Anticommutation bounds for the Kitaev model in a field on a 14-site fragment of the honeycomb lattice

With Pauli matrices X, Y, Z on 14 sites, H is the sum of
−XᵢXⱼ on i–j = 3–7, 5–9, 6–10, 8–12, 11–14
−YᵢYⱼ on i–j = 1–5, 2–6, 4–8, 7–11, 9–10, 13–14
−3ZᵢZⱼ on i–j = 1–2, 3–4, 6–7, 10–13, 11–12
−Zᵢ on every site
Bound its lowest eigenvalue E₀.

Bounds, including those on the stars' eigenvalues, are rounded outwards (lower ones down, upper ones up). Percentages come from the printed bounds.

The 30 terms alone give E₀ ≥ −25×1 − 5×3 = −40. If strings P anticommute in pairs, (Σ cP)² = Σ c². Split H into such groups, and add up their minima:
  −X₃X₇ − Y₇Y₁₁ − 3Z₆Z₇ ≥ −√11
  −X₅X₉ − Y₁Y₅ − Z₅ ≥ −√3
  −X₆X₁₀ − Y₉Y₁₀ − 3Z₁₀Z₁₃ ≥ −√11
  −X₈X₁₂ − 3Z₁₁Z₁₂ ≥ −√10
  −X₁₁X₁₄ − Y₁₃Y₁₄ − Z₁₄ ≥ −√3
  −Y₂Y₆ − 3Z₁Z₂ ≥ −√10
  −Y₄Y₈ − 3Z₃Z₄ ≥ −√10
  the 12 terms left, one by one, ≥ −12
So E₀ ≥ −2×√11 − 2×√3 − 3×√10 − 12×1 ≥ −31.585.

Halving some terms between two groups does better:
  −0.5X₃X₇ − 0.5Y₇Y₁₁ − Z₇ ≥ −√1.5
  −0.5X₃X₇ − 3Z₃Z₄ ≥ −√9.25
  −0.5X₅X₉ − 0.5Y₁Y₅ − Z₅ ≥ −√1.5
  −0.5X₅X₉ − 0.5Y₉Y₁₀ − Z₉ ≥ −√1.5
  −0.5X₆X₁₀ − 0.5Y₂Y₆ − 3Z₆Z₇ ≥ −√9.5
  −0.5X₆X₁₀ − 0.5Y₉Y₁₀ − 3Z₁₀Z₁₃ ≥ −√9.5
  −0.5X₈X₁₂ − 0.5Y₄Y₈ − Z₈ ≥ −√1.5
  −0.5X₈X₁₂ − Z₁₂ ≥ −√1.25
  −0.5X₁₁X₁₄ − 0.5Y₇Y₁₁ − 3Z₁₁Z₁₂ ≥ −√9.5
  −0.5X₁₁X₁₄ − 0.5Y₁₃Y₁₄ − Z₁₄ ≥ −√1.5
  −0.5Y₁Y₅ − Z₁ ≥ −√1.25
  −0.5Y₂Y₆ − 3Z₁Z₂ ≥ −√9.25
  −0.5Y₄Y₈ − Z₄ ≥ −√1.25
  −0.5Y₁₃Y₁₄ − Z₁₃ ≥ −√1.25
  the 5 terms left, one by one, ≥ −5
So E₀ ≥ −5×√1.5 − 2×√9.25 − 3×√9.5 − 4×√1.25 − 5×1 ≥ −30.926.

Or split H into stars, each with the field on a site and half of each of its bonds. Their lowest eigenvalues are at least −2.55 for {1,2,3,4,12,13}, −1.225 for {5,8,9,14} and −2.599 for {6,7,10,11}, so E₀ ≥ −30.596.

From above, take a stabilizer state with Z₁ = Z₂ = Z₃ = Z₄ = Z₅ = Z₆ = Z₇ = Z₈ = Z₉ = Z₁₀ = Z₁₁ = Z₁₂ = Z₁₃ = Z₁₄ = +1. Then Z₁Z₂ = Z₁·Z₂ = +1, Z₃Z₄ = Z₃·Z₄ = +1, Z₆Z₇ = Z₆·Z₇ = +1, Z₁₀Z₁₃ = Z₁₀·Z₁₃ = +1 and Z₁₁Z₁₂ = Z₁₁·Z₁₂ = +1. The other 11 terms average 0, as each anticommutes with one of these (X₃X₇ with Z₃, X₅X₉ with Z₅, X₆X₁₀ with Z₆, X₈X₁₂ with Z₈, X₁₁X₁₄ with Z₁₁, Y₁Y₅ with Z₁, Y₂Y₆ with Z₂, Y₄Y₈ with Z₄, …). So E₀ ≤ −5×3 − 14×1 = −29.

A Lanczos vector on 16,384 states certifies E₀ ≤ −30.07131. Relative to that upper bound, the groups are 2.8% off, the stars 1.7% and the stabilizer state 3.6%. A moment bound minimizes ⟨H⟩ requiring only ⟨O†O⟩ ≥ 0, for O in the span of 1 and:
  the 42 single Paulis (161 moments after symmetry): E₀ ≥ −31.577, 5.0% off
  the 30 terms, knowing only which anticommute (Lovász): E₀ ≥ −30.436, 1.2% off
  the terms, with their true products (406 moments): E₀ ≥ −30.208, 0.45% off
  + all strings on a site or bond (1797 moments, 3 s): E₀ ≥ −30.0737, 0.0079% off
  + products of touching terms (2325 moments, 5 s): E₀ ≥ −30.0716, <0.001% off

Uncertified means of each type of term:
term | Lovász | last relaxation | a ground state
XX | 0.277 | 0.215 | 0.214
YY | 0.232 | 0.170 | 0.170
ZZ | 0.963 | 0.965 | 0.965
Z | 0.944 | 0.964 | 0.964